Local energies for a lattice exciton on a square pyramid

The bonds ⟨ij⟩ are 1–2, 1–4, 1–5, 2–3, 2–5, 3–4, 3–5, 4–5. An electron hops with amplitude −t and a hole with −t′. They have energy U on the same site and V on bonded sites. Enclose the lowest eigenvalue E₀ for
  (a) t = 3 on 1–2, 1–4, 2–3, 3–4 and 1 elsewhere; t′ = 3; U = −2; V = 0
  (b) t = 2; t′ = 2; U = −6; V = −1
  (c) t = 1; t′ = 1; U = −8; V = 0

Bounds are rounded outwards (lower ones down, upper ones up). Percentages come from the rounded numbers as printed.

(a) Let ψ depend on the particles' sites, in the order named. No off-diagonal element is positive, so by Perron–Frobenius some ground state is nonnegative and has every symmetry. Up to the site permutations (1 2 3 4) and (1 3), the amplitudes (with their weights) are ψ₁ on [1,1] (4), ψ₂ on [1,2] (8), ψ₃ on [1,3] (4), ψ₄ on [1,5] (4), ψ₅ on [5,1] (4), ψ₆ on [5,5] (1). The weight w counts the configurations that share an amplitude. H is symmetric for the squared norm Σ wψ², and ⟨H⟩ = Σ wψ(Hψ)/Σ wψ². On the amplitudes, H acts as
  (Hψ)₁ = −2ψ₁ − 12ψ₂ − 3ψ₄ − ψ₅
  (Hψ)₂ = −6ψ₁ − 6ψ₃ − 3ψ₄ − ψ₅
  (Hψ)₃ = −12ψ₂ − 3ψ₄ − ψ₅
  (Hψ)₄ = −3ψ₁ − 6ψ₂ − 3ψ₃ − 6ψ₄ − ψ₆
  (Hψ)₅ = −ψ₁ − 2ψ₂ − ψ₃ − 6ψ₅ − 3ψ₆
  (Hψ)₆ = −4ψ₄ − 12ψ₅ − 2ψ₆
The row sums are −18, −16, −16, −19, −13, −18, so E₀ ≥ −19 (Gershgorin).

For any positive ψ, the lowest level is a weighted average of the entry-by-entry ratios Hψ/ψ, as the overlap of ψ with that nonnegative ground state shows. So the least ratio is a lower bound (Barta), while ⟨H⟩ is an upper bound. ψ = (6, 5, 5, 6, 3, 4) gives Hψ = (−93, −87, −81, −103, −51, −68), with ratios of about −15.5, −17.4, −16.2, −17.17, −17, −17. The least gives E₀ ≥ −87/5 = −17.4, and ⟨H⟩ = (−2232 − 3480 − 1620 − 2472 − 612 − 272)/(144 + 200 + 100 + 144 + 36 + 16) = −167/10 = −16.7.

ψ = (10, 9, 9, 11, 6, 8) gives Hψ = (−167, −153, −147, −185, −97, −132), with ratios of about −16.7, −17, −16.33, −16.82, −16.17, −16.5. The least gives E₀ ≥ −17, and ⟨H⟩ = (−6680 − 11016 − 5292 − 8140 − 2328 − 1056)/(400 + 648 + 324 + 484 + 144 + 64) = −719/43 ≤ −16.7209.

ψ = (41, 37, 36, 45, 23, 31) gives Hψ = (−684, −620, −602, −754, −382, −518), with ratios of about −16.68, −16.76, −16.72, −16.76, −16.61, −16.71. The least gives E₀ ≥ −620/37 ≥ −16.7568, and ⟨H⟩ = (−112176 − 183520 − 86688 − 135720 − 35144 − 16058)/(6724 + 10952 + 5184 + 8100 + 2116 + 961) ≤ −16.7260.

Hence −16.7568 ≤ E₀ ≤ −16.7260, a gap of 0.21% of the trial energy's depth below the best unsymmetrized configuration (at −2). Numerically (uncertified) E₀ ≈ −16.7262, so the lower bound has over 99% of the slack.

(b) Now
  (Hψ)₁ = −6ψ₁ − 8ψ₂ − 2ψ₄ − 2ψ₅
  (Hψ)₂ = −4ψ₁ − ψ₂ − 4ψ₃ − 2ψ₄ − 2ψ₅
  (Hψ)₃ = −8ψ₂ − 2ψ₄ − 2ψ₅
  (Hψ)₄ = −2ψ₁ − 4ψ₂ − 2ψ₃ − 5ψ₄ − 2ψ₆
  (Hψ)₅ = −2ψ₁ − 4ψ₂ − 2ψ₃ − 5ψ₅ − 2ψ₆
  (Hψ)₆ = −8ψ₄ − 8ψ₅ − 6ψ₆
The row sums are −18, −13, −12, −15, −15, −22, so E₀ ≥ −22.

ψ = (4, 3, 3, 4, 4, 6) gives Hψ = (−64, −47, −40, −58, −58, −100), with ratios of about −16, −15.67, −13.33, −14.5, −14.5, −16.67. The least gives E₀ ≥ −50/3 ≥ −16.6667, and ⟨H⟩ = (−1024 − 1128 − 480 − 928 − 928 − 600)/(64 + 72 + 36 + 64 + 64 + 36) = −106/7 ≤ −15.1428.

ψ = (10, 7, 6, 9, 9, 16) gives Hψ = (−152, −107, −92, −137, −137, −240), with ratios of about −15.2, −15.29, −15.33, −15.22, −15.22, −15. The least gives E₀ ≥ −46/3 ≥ −15.3334, and ⟨H⟩ = (−6080 − 5992 − 2208 − 4932 − 4932 − 3840)/(400 + 392 + 144 + 324 + 324 + 256) = −1749/115 ≤ −15.2086.

ψ = (58, 41, 36, 52, 52, 90) gives Hψ = (−884, −625, −536, −792, −792, −1372), with ratios of about −15.24, −15.24, −14.89, −15.23, −15.23, −15.24. The least gives E₀ ≥ −686/45 ≥ −15.2445, and ⟨H⟩ = (−205088 − 205000 − 77184 − 164736 − 164736 − 123480)/(13456 + 13448 + 5184 + 10816 + 10816 + 8100) ≤ −15.2090.

Hence −15.2445 ≤ E₀ ≤ −15.2090, a gap of 0.39% of the trial energy's depth below the best unsymmetrized configuration (at −6). Numerically E₀ ≈ −15.2097, so the lower bound has 98% of the slack.

(c) Now
  (Hψ)₁ = −8ψ₁ − 4ψ₂ − ψ₄ − ψ₅
  (Hψ)₂ = −2ψ₁ − 2ψ₃ − ψ₄ − ψ₅
  (Hψ)₃ = −4ψ₂ − ψ₄ − ψ₅
  (Hψ)₄ = −ψ₁ − 2ψ₂ − ψ₃ − 2ψ₄ − ψ₆
  (Hψ)₅ = −ψ₁ − 2ψ₂ − ψ₃ − 2ψ₅ − ψ₆
  (Hψ)₆ = −4ψ₄ − 4ψ₅ − 8ψ₆
The row sums are −14, −6, −6, −7, −7, −16, so E₀ ≥ −16.

ψ = (5, 2, 2, 2, 2, 6) gives Hψ = (−52, −18, −12, −21, −21, −64), with ratios of about −10.4, −9, −6, −10.5, −10.5, −10.67. The least gives E₀ ≥ −32/3 ≥ −10.6667, and ⟨H⟩ = (−1040 − 288 − 96 − 168 − 168 − 384)/(100 + 32 + 16 + 16 + 16 + 36) = −268/27 ≤ −9.9259.

ψ = (9, 3, 2, 4, 4, 15) gives Hψ = (−92, −30, −20, −40, −40, −152), with ratios of about −10.22, −10, −10, −10, −10, −10.13. The least gives E₀ ≥ −92/9 ≥ −10.2223, and ⟨H⟩ = (−3312 − 720 − 160 − 640 − 640 − 2280)/(324 + 72 + 16 + 64 + 64 + 225) = −152/15 ≤ −10.1333.

ψ = (40, 13, 9, 17, 17, 63) gives Hψ = (−406, −132, −86, −172, −172, −640), with ratios of about −10.15, −10.15, −9.56, −10.12, −10.12, −10.16. The least gives E₀ ≥ −640/63 ≥ −10.1588, and ⟨H⟩ = (−64960 − 13728 − 3096 − 11696 − 11696 − 40320)/(6400 + 1352 + 324 + 1156 + 1156 + 3969) ≤ −10.1341.

Hence −10.1588 ≤ E₀ ≤ −10.1341, a gap of 1.2% of the trial energy's depth below the best unsymmetrized configuration (at −8). Numerically E₀ ≈ −10.1350, so the lower bound has 96% of the slack.